Weighted cluster bounds for the extended Hubbard model of poly(vinylene ketone)

An infinite chain of C3H2O units is modelled by one π orbital on each of the sites A, B, C (carbon); D (carbonyl oxygen). Each cell's bonds, with the far end's cell offset in brackets, are of three types:
  α: A–B, with t = 2.6
  β: C–D, with t = 2.6
  γ: B–C, C–A(1), with t = 2.2
Coordination numbers are 2 for A and B, 3 for C, and 1 for D.

  H = Σ_bonds [−t T_ij + V q_i q_j] + Σ_sites [(U/2) q_i² + ε q_i],

with T_ij = Σ_σ (c†_iσ c_jσ + h.c.) and q_i = n_i − 1. Here V = 2 and U = 8; ε = 0 on A, B and C; ε = −2.4 on D. Energies are in eV. There is n = 1 electron per site, and e is the ground-state energy per site. How well do clusters of 2 to 8 sites bound e from below?

Bounds are rounded outwards (lower ones down, upper ones up), and levels are rounded down unless marked “about”. Unless stated otherwise, gaps and percentages come from the printed numbers.

Single bonds. Sharing each site's terms equally among its bonds writes H − μ Σ q_i, with μ = −3, as a sum of two-site operators h.
  α, 1 per cell (1 = A, 2 = B): h = −2.6 T_12 + 2 q_1 q_2 + 2(q_1² + q_2²) + 1.5(q_1 + q_2). With N = 0 to 4 electrons the lowest levels are 3, −2.1, 1 − 0.2√701 ≥ −4.2953, 0.9 and 9.
  β, 1 per cell (1 = C, 2 = D): h = −2.6 T_12 + 2 q_1 q_2 + (4/3) q_1² + 4 q_2² + q_1 + 0.6 q_2. The levels are 86/15, 28/15 − (1/3)√82 ≥ −1.1518, −3.8017, 52/15 − (1/15)√1810 ≥ 0.6303 and 134/15.
  γ, 2 per cell (1 = B, 2 = C): h = −2.2 T_12 + 2 q_1 q_2 + 2 q_1² + (4/3) q_2² + 1.5 q_1 + q_2. The levels are 17/6, −1.7850, −3.8044, 0.6406 and 47/6.
A cell has ⟨Σ q_i⟩ = 0, so e ≥ [−4.2953 − 3.8017 + 2 × (−3.8044)]/4 ≥ −3.9265.

Upper bounds come from trial states. Uncorrelated sites, filled at random so as to minimize just the on-site terms, have energy 0. A Hartree–Fock state in a doubled cell (local spins up to 0.31, hardly any net spin) gives e ≤ −1.6193. Matrix-product states of bond dimension 16 and 40 give e ≤ −1.8740 and −1.8756. A gap is the distance from a lower bound to −1.8756, relative to the energy 1.8756 gained over the uncorrelated sites.

Anderson's clusters. Averaging a ground state over the lattice's symmetries keeps its energy and gives equivalent terms equal means. The equivalent sites are A ~ B. So if a cluster operator h has the same total coefficient, for each type of term, as one cell of H − μ Σ q_i, then 4e = ⟨h⟩, which is at least the lowest level λ of h over all sectors of particle number and Sᶻ. Each bound has its own best μ, and a cluster's means refer to a mixture of the lowest states of h with the right density. Several clusters (I, II, …) may share h, and then their λ add. In equal sharing, each of them counts once for every symmetric copy that it has per cell. The table gives the lower bound on e when each total is shared equally, and when the shares are optimized. Sites are named by position, so B1 is site B of cell 1.
row | sites | bonds | largest sector | equal weights | optimized | gap | seconds
(a) | B0 C0 D0; A0 B0 C0 | 1β 1γ; 1α 1γ | 9 | −2.4905 | −2.3110 | 23% | 0.2
(b) | A0 B0 C0 D0 | 1α 1β 1γ | 36 | −2.3588 | −2.2395 | 19% | <0.1
(c) | A0 B0 C0 D0 A1 | 1α 1β 2γ | 100 | −2.1791 | −1.9937 | 6.3% | 0.2
(d) | C0 D0 A1 B1 C1 D1 | 1α 2β 2γ | 400 | −2.0648 | −2.0648 | 10% | 0.1
(e) | A0 B0 C0 D0 A1 B1 | 2α 1β 2γ | 400 | −2.0056 | −1.9618 | 4.6% | 0.3
(f) | B0 C0 D0 A1 B1 C1 D1 | 1α 2β 3γ | 1225 | −2.1461 | −1.8979 | 1.2% | 2
(g) | A0 B0 C0 D0 A1 B1 C1 | 2α 1β 3γ | 1225 | −2.1308 | −1.8928 | 0.92% | 2
(h) | B0 C0 D0 A1 B1 C1 D1 A2 | 1α 2β 4γ | 4900 | −2.2072 | −1.8889 | 0.71% | 7
With equal weights (f), (g) and (h) each lose to some smaller cluster. Optimized, (c) with 5 sites beats every equal-weight row.

Number the sites as listed, from 1. Row (a) has bonds β 23, γ 12 in I and α 12, γ 23 in II. Its optimized weights, at μ = −0.73, round to
  h on I = −2.6 T_23 − 2.22 T_12 − 0.59 q_1² + 3.51 q_2² + 4 q_3² + 2 q_2 q_3 − 0.19 q_1 q_2 − 1.67 q_3 + 0.21 q_1 + 0.43 q_2.
  h on II = −2.6 T_12 − 2.18 T_23 + 0.49 q_1² + 8.1 q_2² + 0.49 q_3² + 2 q_1 q_2 + 4.19 q_2 q_3 + 0.06 q_1 + 1.19 q_2 + 0.3 q_3.
With 0, 1, 2, … electrons the lowest levels are about 9.76, 0.40, −4.802, −4.793, −4.794, −0.41, 7.70 on I; 13.72, −0.44, −4.447, −4.451, −4.453, 0.43, 16.82 on II. The proved minima give e ≥ [−4.8023 − 4.4534]/4 ≥ −2.3140. A separate certificate, not shown, has less rounded coefficients, and its own minima over all particle numbers give −2.3110.

Row (b) has bonds α 12, β 34, γ 23. Its optimized weights, at μ = 0, round to
  h = −2.6 T_12 − 2.6 T_34 − 4.4 T_23 − 0.48 q_1² + 8.48 q_2² + 4 q_3² + 4 q_4² + 2 q_1 q_2 + 2 q_3 q_4 + 4 q_2 q_3 − 2.4 q_4 − 0.77 q_1 + 0.77 q_2.
The levels are about 26.40, 9.22, −1.76, −7.19, −8.958, −8.947, −6.74, 3.44, 21.60. The proved minimum gives e ≥ −8.9577/4 ≥ −2.2395.

Row (c) has bonds α 12, β 34, γ 23 35. Its optimized weights, at μ = −1.03, round to
  h = −2.6 T_12 − 2.6 T_34 − 3.04 T_23 − 1.36 T_35 + 1.11 q_1² + 7.02 q_2² − 0.13 q_5² + 4 q_3² + 4 q_4² + 2 q_1 q_2 + 2 q_3 q_4 + 3.05 q_2 q_3 + 0.95 q_3 q_5 − 1.37 q_4 + 0.57 q_1 + 1.34 q_2 + 0.15 q_5 + 1.03 q_3.
The levels are about 22.28, 8.44, −1.19, −5.91, −7.971, −7.974, −7.981, −5.14, −1.02, 9.64, 25.72. The proved minimum gives e ≥ −7.9812/4 = −1.9953. A separate certificate with less rounded coefficients gives −1.9937.

Row (e) has bonds α 12 56, β 34, γ 23 35. In its certificate, at μ = −2.03, h is the sum over rows of the coefficient times the average of the operators.
operators | equal share | mean at equal shares (uncertified) | optimized coefficient, rounded
q_i² on A and B, total 8:
  q_1², q_6² | 1/2 | 0.25 | −0.02
  q_2², q_5² | 1/2 | 0.32 | 8.02
q_i on A and B, total 4.06:
  q_1, q_6 | 1/2 | −0.04 | 1.62
  q_2, q_5 | 1/2 | 0.04 | 2.44
The terms that leave no choice add −2.6(T_12 + T_56)/2 − 2.6 T_34 − 4.4(T_23 + T_35)/2 + 4 q_3² + 4 q_4² + 2(q_1 q_2 + q_5 q_6)/2 + 2 q_3 q_4 + 4(q_2 q_3 + q_3 q_5)/2 − 0.37 q_4 + 2.03 q_3.
The levels are about 18.28, 7.07, −0.77, −4.86, −7.51, −7.844, −7.847, −6.26, −4.22, −0.55, 5.19, 15.32, 29.72. The proved minimum gives e ≥ −7.8470/4 ≥ −1.9618. Equal weights let ⟨q_2⟩ exceed ⟨q_1⟩ by 0.08, and the optimum brings both to about −0.01.

Reweighting (e) gains 0.0438, or 34% of its gap at equal weights. By the unrounded bounds of separate runs, reweighting only q_i² gives 86% of that gain and only q_i gives 7%.

The gap 0.0862 of (e) splits among the terms of H by the difference of their uncertified means:
term | coefficient per site | mean in the bound | in the best trial state | part of the gap
T_ij on α bonds | −0.65 | 1.63917 | 1.57701 | 0.0404
T_ij on β bonds | −0.65 | 1.44467 | 1.56189 | −0.0762
T_ij on γ bonds | −1.1 | 0.75834 | 0.61859 | 0.1537
q_i² on A and B | 2 | 0.30968 | 0.29461 | −0.0301
q_i² on C | 1 | 0.36519 | 0.34538 | −0.0198
q_i² on D | 1 | 0.28488 | 0.29201 | 0.0071
q_i q_j on α bonds | 0.5 | −0.24039 | −0.21747 | 0.0115
q_i q_j on β bonds | 0.5 | −0.21484 | −0.24047 | −0.0128
q_i q_j on γ bonds | 1 | −0.08141 | −0.06032 | 0.0211
q_i on D | −0.6 | 0.13909 | 0.15366 | −0.0087

Result: −1.8889 ≤ e ≤ −1.8756 eV, a gap of 0.71%. The lower bound comes from row (h), by a separate certificate that is not shown. The best mean-field energy found, −1.6193, is too high by 0.2563 to 0.2696.